A ring of 26 squares around 1/4 of a flux quantum

A B C D · ·
E F ○ G H ·
I J ○ K L ·
M N ○ O P ·
Q R S T U V
W X Y Z · ·

A flux f = 1/4 threads the hole ○, and the lettered unit squares are field-free, with Neumann walls. Bound the lowest eigenvalue λ₁ of the continuum magnetic Laplacian.

Bounds, including those on the difference between two levels, are rounded outwards (lower ones down, upper ones up). Gaps and that difference come from the printed bounds.

For an upper bound, let ψ have constant modulus, and let its phase change only across the strips from the hole to the outside: C of length 1; EF, GH, IJ, KL, MN, OP and SY of length 2. They add like resistors, to Σ1/length = 9/2, so λ₁ ≤ (π/2)²/(26×9/2) ≤ 0.0211.

From below, split ψ into its means on the squares and a remainder, which costs at least π². That gives 1/λ₁ ≤ 1/a + 1/π², where a is the lowest level of the squares' graph Laplacian, with the phase π/2 on RS and XY. Less 0.011, that matrix has these Gaussian pivots:

square | neighbours | diagonal | pivot
A | B E | 1.989 | 1.989
B | A C F | 2.989 | 2.486
C | B D | 1.989 | 1.587
D | C G | 1.989 | 1.359
E | A F I | 2.989 | 2.347
F | B E J | 2.989 | 1.742
G | D H K | 2.989 | 2.217
H | G L | 1.989 | 1.538
I | E J M | 2.989 | 2.385
J | F I N | 2.989 | 1.672
K | G L O | 2.989 | 2.396
L | H K P | 2.989 | 1.633
M | I N Q | 2.989 | 2.381
N | J M R | 2.989 | 1.636
O | K P T | 2.989 | 2.387
P | L O U | 2.989 | 1.625
Q | M R W | 2.989 | 2.373
R | N Q S X | 3.989 | 2.609
S | R T Y | 2.989 | 2.606
T | O S U Z | 3.989 | 2.990
U | P T V | 2.989 | 1.763
V | U | 0.989 | 0.422
W | Q X | 1.989 | 1.418
X | R W Y | 2.989 | 1.413
Y | S X Z | 2.989 | 1.357
Z | T Y | 1.989 | 0.00056

All 26 are positive, so a > 0.011 and λ₁ ≥ 0.0109. On Crouzeix–Raviart triangles of diameter h:

h | edges | Liu's bound | linear Ritz | gap/Ritz | time
1 | 172 | 0.0119 | 0.0144 | 17% | 10 ms
1/2 | 656 | 0.01256 | 0.01352 | 7.1% | 30 ms
1/4 | 2560 | 0.01282 | 0.01321 | 3.0% | 50 ms
1/8 | 10112 | 0.01293 | 0.01309 | 1.2% | 0.2 s

Given Liu's bound on a higher level, Lehmann–Goerisch with quartic elements encloses two.

f | graph bound | given | λ₁ | λ₂ | strips' bound
1/12 | 0.00124 | λ₃ ≥ 0.262 | 0.001471 to 0.001472 | 0.1704 to 0.1705 | π²/4212 ≤ 0.00235
1/6 | 0.00495 | λ₃ ≥ 0.289 | 0.005851 to 0.005852 | 0.1473 to 0.1474 | π²/1053 ≤ 0.00938
1/4 | 0.0109 | λ₃ ≥ 0.321 | 0.01301 to 0.01302 | 0.1231 to 0.1232 | π²/468 ≤ 0.0211
1/3 | 0.0189 | λ₃ ≥ 0.353 | 0.02260 to 0.02261 | 0.1006 to 0.1007 | 4π²/1053 ≤ 0.0375
5/12 | 0.0278 | λ₃ ≥ 0.382 | 0.03342 to 0.03343 | 0.08195 to 0.08197 | 25π²/4212 ≤ 0.0586
1/2 | 0.0327 | λ₃ ≥ 0.395 | 0.03984 to 0.03985 | 0.07287 to 0.07289 | π²/117 ≤ 0.0844

At f = 1/2 they avoid crossing by 0.0330 to 0.0331, and the lower quartic state has these probabilities, in percent and uncertified:

1.9 1.1 0.1 0.3   ·   ·
2.6 2.2   ○ 1.4 2.0   ·
3.7 3.6   ○ 2.8 3.0   ·
4.8 4.8   ○ 4.2 4.2   ·
5.7 5.7 5.7 5.3 5.2 5.4
6.2 6.1 6.1 5.9   ·   ·